Casimir bounds for spins 1 on a polyhedron of 16 triangles and 2 quadrilaterals

All 12 sites have spin s = 1. H = Σ J Sᵢ·Sⱼ over 28 bonds:
J = 1 on the path 1–2–…–12, 1–4, 1–5, 1–12, 2–9, 2–12, 3–7, 3–9, 4–7, 5–7, 5–11, 5–12, 6–8, 6–11, 7–9, 8–10, 9–12, 10–12
Bound E₀, the lowest of its 531,441 energies, by splitting H into solvable pieces.

Bounds are rounded outwards (lower ones down, upper ones up). Gaps, the slack and its shares come from the printed numbers.

If H is a sum of pieces, E₀ is at least the sum of their lowest eigenvalues. S(A) sums the spins on the sites A, so S(A)² = Σ s(s+1) + 2Σ Sᵢ·Sⱼ. Two such spins of sizes a and b, coupled to c (written a ⊗ b → c), have S(A)·S(B) = [c(c+1) − a(a+1) − b(b+1)]/2. Images are under the 16 symmetries generated by (2 4)(5 12)(6 10)(7 9), (1 2)(3 4)(5 9)(6 8)(10 11) and (1 6)(2 8)(3 10)(4 11)(7 12).

Minimizing each bond, E₀ ≥ −28×1×(1 + 1) = −56. That would need S₅·S(1,4,6,7,11,12) = −6×2 = −12, below its minimum −7.

A star is a site with some of its neighbours. A linear program shares the couplings among stars:
  0.5 S₅·S(1,4,6,7,11,12) ≥ −0.5×1×(6 + 1) = −3.5; likewise S₇·S(3,4,5,6,8,9), S₉·S(2,3,7,8,10,12) and S₁₂·S(1,2,5,9,10,11)
  0.5 S₁·S(2,4,5,12) ≥ −0.5×1×(4 + 1) = −2.5 [8 images]
Pairs in several pieces get their full J: 2×0.5 = 1 on 1–2, 1–5, 5–7 (and pairs equivalent by symmetry). So E₀ ≥ −4×3.5 − 8×2.5 = −34. No weights do better: ⟨Sᵢ·Sⱼ⟩ = −1.5 on 1–2, 5–7; −1 on 1–5 (and images) obeys all such inequalities at this energy. But it makes S(1,2,12)² = 6 + 2×(−1.5 − 2×1) = −1, below its minimum 0.

Adding triangles:
  0.5 S(1,2,12)² ≥ 0 [8 images]
  0.5 S₅·S(7,12) ≥ −0.5×1×(2 + 1) = −1.5; likewise S₇·S(5,9), S₉·S(7,12) and S₁₂·S(5,9)
Pairs in several pieces get their full J: 2×0.5 = 1 on 5–7 (and pairs equivalent by symmetry). Subtract the squares' s(s+1) terms, 12×2 = 24. So E₀ ≥ −4×1.5 − 24 = −30. Bicliques such as S(1,3)·S(2,4) gain nothing.

S(A)², S(B)² and S(A)·S(B) commute, so mixed pieces are solvable too, bonded or not:
  0.282 S₅·S(1,4,6,7,11,12) + 0.046 S(1,4,6,7,11,12)² is least at 1 ⊗ 3 → 2: 0.282×(−4) + 0.046×12 = −0.576 [4 images]
  −0.02 S₁·S(3,5,6,7,11) + 0.005 S(3,5,6,7,11)² is least at 1 ⊗ 2 → 3: −0.02×2 + 0.005×6 = −0.01 [16 images]
  −0.018 S(1,2)·S(5,6,7,11) + 0.004 S(1,2)² + 0.008 S(5,6,7,11)² is least at 2 ⊗ 2 → 4: −0.018×4 + 0.004×6 + 0.008×6 = 0 [16 images]
  −0.008 S(1,2)·S(5,7,10,11) + 0.004 S(1,2)² + 0.002 S(5,7,10,11)² is least at 2 ⊗ 4 → 6: −0.008×8 + 0.004×6 + 0.002×20 = 0 [16 images]
  −0.092 S(1,2,12)·S(3,4,7) + 0.036 S(1,2,12)² + 0.036 S(3,4,7)² is least at 0 ⊗ 0 → 0: −0.092×0 + 0.036×0 + 0.036×0 = 0 [4 images]
  −0.028 S(5,7)·S(1,2,8,10) + 0.012 S(5,7)² + 0.008 S(1,2,8,10)² is least at 2 ⊗ 3 → 5: −0.028×6 + 0.012×6 + 0.008×12 = 0 [8 images]
  0.402 S₁·S(2,4,5,12) + 0.067 S(2,4,5,12)² is least at 1 ⊗ 3 → 2: 0.402×(−4) + 0.067×12 = −0.804 [8 images]
  −0.004 S₁·S₃ ≥ −0.004×1×1 = −0.004; likewise S₂·S₄, S₆·S₁₀ and S₈·S₁₁
Pairs in several pieces get their full J: 2×0.402 + 0.092 + 0.072 + 4×0.016 + 2×0.01 + 4×0.008 + 2×0.004 − 0.092 = 1 on 1–2; 2×0.134 − 0.004 − 4×0.02 − 2×0.092 = 0 on 1–3; 0.402 + 0.282 + 0.134 + 0.092 + 0.072 + 3×0.016 + 4×0.01 + 0.004 − 0.008 − 0.018 − 0.02 − 0.028 = 1 on 1–5; 0.092 + 2×0.016 + 2×0.01 − 4×0.008 − 4×0.018 − 2×0.02 = 0 on 1–6; 0.134 + 0.092 + 0.016 + 2×0.01 + 3×0.004 − 3×0.008 − 3×0.018 − 0.02 − 3×0.028 − 0.092 = 0 on 1–7; 2×0.016 + 4×0.01 − 4×0.018 = 0 on 1–8; 2×0.092 + 2×0.016 − 8×0.008 − 4×0.018 − 4×0.02 = 0 on 1–11; 2×0.282 + 2×0.134 + 2×0.024 + 4×0.016 + 4×0.01 + 4×0.004 = 1 on 5–7; 2×0.092 − 2×0.092 = 0 on 5–9 (and pairs equivalent by symmetry). Subtract the squares' s(s+1) terms, 5.856×2 = 11.712. So E₀ ≥ −4×0.576 − 16×0.01 − 8×0.804 − 4×0.004 − 11.712 = −20.624.

Any state's mean energy bounds E₀ from above. A collinear state with 2, 4, 5, 6, 9, 10 down frustrates 1–12, 2–9, 3–7, 4–5, 5–6, 7–8, 9–10, 11–12 and gives −20×1 + 8×1 = −12. In a coupled state Sᵢ acts as gᵢS(A) (projection theorem), with g = 1 at first. Joining A to B adds the energy K times the product S(A)·S(B), where K = Σ J gᵢgⱼ over the bonds between them:
  Align S(1,3) to 2: g = 1/2.
  Align S(2,4) to 2: g = 1/2.
  Align S(5,9) to 2: g = 1/2.
  Align S(6,10) to 2: g = 1/2.
  Align S(7,12) to 2: g = 1/2.
  Align S(8,11) to 2: g = 1/2.
  S(5,9) with S(7,12), 2 ⊗ 2 → 0: product (0 − 6 − 6)/2 = −6, K = 4×1×(1/2)×(1/2) = 1, energy −6.
  S(1,3) with S(2,4), 2 ⊗ 2 → 0: product (0 − 6 − 6)/2 = −6, K = 4×1×(1/2)×(1/2) = 1, energy −6.
  S(6,10) with S(8,11), 2 ⊗ 2 → 0: product (0 − 6 − 6)/2 = −6, K = 4×1×(1/2)×(1/2) = 1, energy −6.
So E₀ ≤ −3×6 = −18, with S = 0.

method | certified E₀ | relative gap to −18.640
28 bonds | ≥ −56.000 | 200%
+ 316 stars | ≥ −34.000 | 82%
+ 16 triangles | ≥ −30.000 | 61%
+ 23 bicliques | ≥ −30.000 | 61%
76 pieces as above | ≥ −20.624 | 11%
best mixed pieces found on pairs, ≤ 6 connected sites, stars or bicliques (0.1 s) | ≥ −20.554 | 10%
SDP, ⟨O†O⟩ ≥ 0 for O linear in the spins (9 moments, <0.1 s) | ≥ −24.001 | 29%
SDP, O quadratic (189 moments, 0.3 s) | ≥ −19.197 | 3.0%
collinear | ≤ −12.000 | 36%
coupled | ≤ −18.000 | 3.4%
matrix-product state (80 multiplets kept, S = 0, 2 s) | ≤ −18.640 | 0

Uncertified ⟨Sᵢ·Sⱼ⟩, averaged over images, in the matrix-product state (coupled state in brackets): −1.424 (−1.500) on 1–2, −0.114 (0.000) on 1–5, −1.356 (−1.500) on 5–7. The last split's slack, −18.64 + 20.624 = 1.984, divides among its pieces by how far their means in that state (from unrounded correlations) exceed their minima:
piece | mean | minimum | share with images
−0.092 S(1,2,12)·S(3,4,7) + 0.036 S(1,2,12)² + 0.036 S(3,4,7)² | 0.181 | 0 | 36%
−0.018 S(1,2)·S(5,6,7,11) + 0.004 S(1,2)² + 0.008 S(5,6,7,11)² | 0.0175 | 0 | 14%
0.402 S₁·S(2,4,5,12) + 0.067 S(2,4,5,12)² | −0.769 | −0.804 | 14%
−0.028 S(5,7)·S(1,2,8,10) + 0.012 S(5,7)² + 0.008 S(1,2,8,10)² | 0.026 | 0 | 10%
0.282 S₅·S(1,4,6,7,11,12) + 0.046 S(1,4,6,7,11,12)² | −0.530 | −0.576 | 9%
−0.02 S₁·S(3,5,6,7,11) + 0.005 S(3,5,6,7,11)² | 0.0004 | −0.01 | 8%
−0.008 S(1,2)·S(5,7,10,11) + 0.004 S(1,2)² + 0.002 S(5,7,10,11)² | 0.0082 | 0 | 7%
−0.004 S₁·S₃ | −0.0036 | −0.004 | <0.5%
Rounding makes the shares total 98%.